A one-dimensional cluster A₃BC with contact forces

The real line holds three bosons A of mass 2, one particle B of mass 1 and one particle C of mass 4. H = Σpᵢ²/2mᵢ + Σgᵢⱼδ(xᵢ − xⱼ) over ten pairs (ħ = 1), where g(AA) = 0, g(AB) = −2, g(AC) = −3 and g(BC) = −2. Is A₃BC stable, and where is the bottom E of its spectrum?

Decimal bounds, including those on the margin of stability, are rounded outwards (lower ones down, upper ones up). Percentages come from the printed bounds.

A pair of reduced mass μ has the cusp exp(−κ|x|), with κ = −μg: κ(AA) = 0 × 1 = 0, κ(AB) = 2 × 2/3 = 4/3, κ(AC) = 3 × 4/3 = 4 and κ(BC) = 2 × 4/5 = 8/5. So AB is bound at −½ × 4/3 × 2 = −4/3, AC is bound at −½ × 4 × 3 = −6 and BC is bound at −½ × 8/5 × 2 = −8/5.

Hall–Post: the internal kinetic energy is the sum of the pairs' relative ones with weights (mᵢ + mⱼ)/11, and each weight divides that pair's energy. That gives E ≥ −3 × (4/3)/(3/11) − 3 × 6/(6/11) − (8/5)/(5/11) = −3839/75 ≥ −51.1867.

Barta: E is at least the least Hψ/ψ of any positive ψ. The product ψ of the ten cusps cancels every δ, and decays in each gap at the rate a = Σκ of the pairs spanning it. With vᵢ = −∂ᵢ ln ψ/mᵢ, the ten orderings up to reflection have
ordering | a | v | Hψ/ψ = −Σ½mv² | probability, rounded to sum to 1
AAABC | 16/3, 32/3, 16, 68/5 | −8/3, −8/3, −8/3, 12/5, 17/5 | −142/3 | 0.0319
AAACB | 16/3, 32/3, 16, 28/5 | −8/3, −8/3, −8/3, 13/5, 28/5 | −758/15 | 0.0775
AABAC | 16/3, 32/3, 164/15, 68/5 | −8/3, −8/3, −4/15, −4/3, 17/5 | −1762/45 | 0.0467
AABCA | 16/3, 32/3, 164/15, 16/3 | −8/3, −8/3, −4/15, 7/5, 8/3 | −1138/45 | 0.1190
AACAB | 16/3, 32/3, 124/15, 28/5 | −8/3, −8/3, 3/5, 4/3, 28/5 | −162/5 | 0.1500
AACBA | 16/3, 32/3, 124/15, 16/3 | −8/3, −8/3, 3/5, 44/15, 8/3 | −1186/45 | 0.1574
ABAAC | 16/3, 124/15, 164/15, 68/5 | −8/3, −44/15, −4/3, −4/3, 17/5 | −1714/45 | 0.0602
ABACA | 16/3, 124/15, 164/15, 16/3 | −8/3, −44/15, −4/3, 7/5, 8/3 | −218/9 | 0.1536
ACAAB | 16/3, 164/15, 124/15, 28/5 | −8/3, −7/5, 4/3, 4/3, 28/5 | −454/15 | 0.1463
BAAAC | 28/5, 124/15, 164/15, 68/5 | −28/5, −4/3, −4/3, −4/3, 17/5 | −662/15 | 0.0574
The least value, in AAACB, proves E ≥ −758/15 ≥ −50.5334. The probabilities go as 1/Πa, and averaging with their unrounded values gives E ≤ −32.2459.

The v need not be a gradient. Squaring ∂ᵢ + mᵢvᵢ proves E ≥ −max Σ½mv² whenever the separation speeds of two neighbours, before and after their exchange, add up to at least −2g: 0 for AA, 4 for AB, 6 for AC and 4 for BC. The optimum rounds to this, with v reversed and negated in mirror images.
ordering | v | Σ½mv²
AAABC | −2.22, −2.22, −2.22, 1.59, 2.94 | 33.33645
AAACB | −2.15, −2.15, −2.15, 2.04, 4.69 | 33.18875
AABAC | −2.63, −2.63, −0.73, −0.54, 3.07 | 33.24165
AABCA | −2.9, −2.9, −0.59, 1.24, 3.63 | 33.24615
AACAB | −2.71, −2.71, 0.32, 2.13, 5.27 | 33.31635
AACBA | −2.91, −2.91, 0.49, 2.66, 3.52 | 33.3446
ABAAC | −3.07, −2.88, −0.78, −0.78, 3.04 | 33.2721
ABACA | −3.38, −2.97, −1.28, 1.32, 3.5 | 33.20805
ACAAB | −3.26, −1.33, 1.64, 1.64, 5.23 | 33.22105
BAAAC | −4.94, −1.13, −1.13, −1.13, 2.94 | 33.3197
In AACAB, for instance, AA has 2 × 0 = 0, AC has 3.03 + 2.97 = 6 with ACAAB, CA has 1.81 + 4.19 = 6 with AAACB and AB has 3.14 + 0.86 = 4 with AACBA. Hence E ≥ −33.3446.

For an upper bound, let the rate in a gap depend freely on the two groups that it separates: a = 6 for A–A₂BC, 5.2 for B–A₃C, 12.8 for C–A₃B, 10.9 for A₂–ABC, 8.8 for AB–A₂C, 11.4 for AC–A₂B and 14.7 for BC–A₃.
ordering | probability | v | Σ½mv² | contacts Σga
AAABC | 0.0385 | −3, −2.45, −1.9, 1.9, 3.2 | 40.90 | −29.4 − 25.6 = −55
AAACB | 0.0948 | −3, −2.45, −1.9, 2.375, 5.2 | 43.41 | −44.1 − 10.4 = −54.5
AABAC | 0.0497 | −3, −2.45, −0.5, −0.7, 3.2 | 36.10 | −21.8 − 22.8 − 38.4 = −83
AABCA | 0.1060 | −3, −2.45, −0.5, 1.35, 3 | 27.77 | −21.8 − 22.8 − 18 = −62.6
AACAB | 0.1584 | −3, −2.45, 0.525, 1.8, 5.2 | 32.31 | −32.7 − 26.4 − 10.4 = −69.5
AACBA | 0.1373 | −3, −2.45, 0.525, 2.8, 3 | 28.47 | −32.7 − 17.6 − 12 = −62.3
ABAAC | 0.0615 | −3, −2.8, −1.3, −0.7, 3.2 | 35.58 | −12 − 17.6 − 38.4 = −68
ABACA | 0.1313 | −3, −2.8, −1.3, 1.35, 3 | 27.26 | −12 − 17.6 − 34.2 − 18 = −81.8
ACAAB | 0.1515 | −3, −1.35, 1.3, 1.8, 5.2 | 31.10 | −18 − 34.2 − 10.4 = −62.6
BAAAC | 0.0710 | −5.2, −1.8, −1.3, −0.7, 3.2 | 39.42 | −10.4 − 38.4 = −48.8
The unrounded entries give E ≤ −32.7438, and sums of 3, 8 and 24 such functions, with identical particles told apart and then symmetrized, give −32.8648, −32.9090 and −32.9379 (2.3 s).

Against E ≤ −32.9379, relative gaps are 55% for Hall–Post, 53% for Barta and 1.0% for the unrounded v, whose bound is −33.2660 (20 ms). Uncertified, the optimum's multipliers (and the trial state) give probability 0.159 (0.160) to AACAB, 0.146 (0.149) to ACAAB and 0.120 (0.129) to AACBA, the trial state's three likeliest orderings, while ⟨δ⟩ is 2.61 (2.74) for AA, 2.88 (2.85) for AB, 4.71 (4.66) for AC and 3.42 (3.40) for BC.

The same bound on the fragments gives thresholds of at least −21.7826 for A + A₂BC, at least −18.9481 for B + A₃C, at least −13.6867 for AB + A₂C, at least −11.1082 for A₂ + ABC, at least −9.0558 for AC + A₂B, at least −5.0040 for C + A₃B and −8/5 for BC + A₃. So A₃BC is stable, by at least 11.1553, or about 34% of |E|.